Is there a gap in a chain of 4 species with biased exchange?

Each site of an infinite chain has the states |0⟩, |1⟩, |2⟩, |3⟩, and H = Σhᵢ, where hᵢ acts on 2 consecutive sites as 2P₁ + P₂ + P₃ + P₄ + 2P₅ + 2P₆ + (1/4)P₇, with orthogonal projectors on
P₁: |01⟩ − 2|10⟩
P₂: 2|02⟩ − 3|20⟩
P₃: |03⟩ − 2|30⟩
P₄: |12⟩ − 2|21⟩
P₅: |13⟩ − 3|31⟩
P₆: |23⟩ − 4|32⟩
P₇: the span of |22⟩, |33⟩
Bound Δ, the infimum of the positive spectrum over all finite defects and domain walls between zero-energy states.

All bounds are rounded outwards (lower ones down, upper ones up). The percentage width comes from the printed bounds, as does the percentage after “at least”, which is rounded down.

The moves conserve the counts N(1), N(2) and N(3). Up to period 3, the repeating patterns on which no term acts are 0 and 1.

Upper bounds. H maps a finite defect in such patterns only to other shapes and positions of it, and any positive level among these is at least Δ (z is the Bloch phase per step, tried at ±1). A search of hundreds of defects for low levels gave these examples:
- …000 1 000… only hops, in steps of 1. On it 5H = 10 − 4z − 4z⁻¹. At z = 1 this is 2/5.
- …000 3 000… only hops, in steps of 1. On it 5H = 5 − 2z − 2z⁻¹. At z = 1 this is 1/5.
- …000 2 000… only hops, in steps of 1. On it 13H = 13 − 6z − 6z⁻¹. At z = 1 this is 1/13.

On 3 sites, h₁+h₂ splits the strings on which it acts into connected classes. Those with the lowest nonzero levels are:
002 020 200: [[4,−6,0], [−6,13,−6], [0,−6,9]]/13, eigenvalues 0, 7/13, 19/13
003 030 300 (and 1 more with this spectrum): [[1,−2,0], [−2,5,−2], [0,−2,4]]/5, eigenvalues 0, 3/5, 7/5
012 021 102 120 201 210: [[39,−26,−52,0,0,0], [−26,72,0,0,−30,0], [−52,0,124,−30,0,0], [0,0,−30,58,0,−26], [0,−30,0,0,71,−52], [0,0,0,−26,−52,156]]/65, eigenvalues 0, 0.527, 0.717, 1.48, 2.39, …
022 202 220: [[29,−24,0], [−24,52,−24], [0,−24,49]]/52, characteristic polynomial 2704x³ − 6760x² + 4325x − 557, eigenvalues 0.172, 0.770, 1.56
033 303 330 (and 1 more with this spectrum): [[9,−8,0], [−8,20,−8], [0,−8,21]]/20, characteristic polynomial 400x³ − 1000x² + 661x − 93, eigenvalues 0.192, 0.804, 1.50
133 313 331: [[9,−12,0], [−12,40,−12], [0,−12,41]]/20, characteristic polynomial 400x³ − 1800x² + 2081x − 378, eigenvalues 0.222, 1.57, 2.71
222 (and 1 more with this spectrum): 1/2
223 232 322 (and 1 more with this spectrum): [[25,−32,0], [−32,136,−32], [0,−32,145]]/68, characteristic polynomial 4624x³ − 20808x² + 24697x − 4690, eigenvalues 0.233, 1.68, 2.59

A short certificate, checked exactly, is M = {h₁,h₂} + ΣᵢΣ_P aᵢ(P) g(P) Pᵢ ≥ 0, where h = Σg(P) P:
projector | g | a₁, a₂ | g − Σa
P₁ | 2 | 1.2, 0.73 | 0.07
P₂, P₃ | 1 | 0.5, 0.43 | 0.07
P₄ | 1 | 0.4, 0.53 | 0.07
P₅ | 2 | 0.9, 1.03 | 0.07
P₆ | 2 | 0.25, 1.68 | 0.07
P₇ | 1/4 | 0.02, 0.16 | 0.07
The anticommutators have total weight 1 at distance 1, as in H², and farther terms commute and have products ≥ 0. So the translates of M add up to at most H² − 0.07H, and Δ ≥ 0.07.

Lower bounds. Let εₘ be the least nonzero level of m consecutive terms with open ends. Terms more than 1 apart commute, so their products are ≥ 0, and ‖h‖ ≤ 2. Squaring the block and adding its translates, as Knabe did, then gives Δ ≥ (mεₘ − 2)/(m − 1), which no length below makes positive. More flexibly, a semidefinite program makes Σᵢⱼhᵢhⱼ/(m − |i − j|) − γΣhᵢ/m + Y⊗1 − 1⊗Y ≥ 0 on the block, where Y acts on the excited states of m − 1 terms, within each class of strings that they connect. Over all translates Y cancels and only distant products are missing, so H² ≥ γH and Δ ≥ γ.
m | largest matrix | εₘ ≥ | in the class of | unknowns in Y | γ | seconds
2 | 6 | 0.1717 | 022 | 8 | 0.076826 | 0.05
3 | 24 | 0.1372 | 0022 | 116 | 0.0769230 | 0.1
4 | 60 | 0.1189 | 00022 | – | not run | 0.05
5 | 180 | 0.1081 | 000022 | – | not run | 0.2

What mattered at m = 3. Each version of that inequality is limited by a worst block state (uncertified), whose products at distance 0, 1, … add up to about the best γ, in units of its energy. With Y = 0 it has 17, 40, 43% of its energy on successive terms, whereas Y forces equal shares.
version | % of its energy in the leading parts of h | products by distance | γ
Y = 0 | P₇: 69, P₂: 31 | 0.479, −0.480, 0.001 | none
no products beyond distance 1 | P₂: 100 | 1.0000, −0.9231 | 0.0769230
full | P₂: 100 | 1.0000, −0.9231, ≈0 | 0.0769230

So 0.0769230 ≤ Δ ≤ 1/13, a width of under 0.001% of the upper bound. The level ε₅ exceeds Δ by at least 40%.